Diffusion coefficient of an exclusion process with neighbour-dependent hopping

Each site of an infinite chain is empty (0) or holds a particle (1). Strings of adjacent sites change at these rates:
0100 ⇌ 0010: 2 both ways
1101 ⇌ 1011: 1 both ways
In equilibrium the sites are independent, and 0, 1 have probabilities 1/3, 2/3. Particles are conserved, so there is no gap: if nothing else is conserved, hydrodynamics predicts that a wave of small wave number k relaxes at the rate Dk². Bound the Green–Kubo coefficient D.

Bounds are rounded outwards (lower ones down, upper ones up). Percentages come from the printed bounds, and the one after “at least” is rounded down.

The density is 2/3, and the particle number's variance per site is χ = 2/9. By the Varadhan–Spohn formula, Dχ is the infimum of ΣPc(d + δG)². The sum is over the forward moves, of probability P, rate c and particle displacement d, and δG is the change in any weighted count G of local patterns. G = 0 gives Dχ ≤ (2/81)(2) + (8/81) = 4/27, so D ≤ 2/3.

Upper bounds. Let N count a pattern, with * for any site. Scaling one count optimally removes b²/A, where b = ΣPc·d·δG and A = ΣPc·δG². For G = N(1*11) − N(11*1), the flux Pc splits by (d, δG) as (1, 0): 68/729, (1, 1): 32/729, (1, 2): 8/729. The distinct gains from a pattern of up to 4 sites that contains no 0, alone or less its mirror image:
G | b | A | D ≤
N(1*11) | 8/243 | 136/2187 | 0.5883
N(1*11) − N(11*1) | 16/243 | 64/729 | 0.4445

Lower bounds. Take other reversible rates a, of either sign, on the same moves, such that forward minus backward rates in a window equal h(window less its last site) − h(window less its first). Then ΣPa·δG = 0 for every G, and Cauchy–Schwarz gives Dχ ≥ (ΣPad)²/Σ(Pa²/c).
With each rule padded to 4 sites, take a = −1 for 0100→0010, 1 for 1101→1011. Then h = −[*1*] + [*11] − [1*1] + [11*], where brackets test a pattern. So Dχ ≥ (2/27)²/(1/9), and D ≥ 2/9.

Optimizing over all patterns, or all such rates, within a window:
sites | independent choices of a | D ≥ | D ≤ | seconds
2 | – | – | 0.6667 | 0.01
3 | – | – | 0.6667 | <0.01
4 | 1 | 0.2222 | 0.4445 | <0.01
5 | – | – | 0.3985 | 0.01
6 | 1 | 0.2222 | 0.3541 | 0.03
7 | – | – | 0.3297 | 0.1
8 | 2 | 0.2222 | 0.3110 | 0.5
10 | 4 | 0.2222 | – | 1

So 2/9 ≤ D ≤ 0.3110, a width of 29% of the upper bound. The uncorrelated estimate G = 0 is too high by at least 114%. With the same rates at other densities (a on 8 sites, G on 7):
density | bound from G = 0 | D ≥ | D ≤
2/11 | 1.372 | 1.101 | 1.188
2/5 | 0.8800 | 0.1176 | 0.3938
6/7 | 0.7756 | 0.6849 | 0.6964
18/19 | 0.9031 | 0.8906 | 0.8917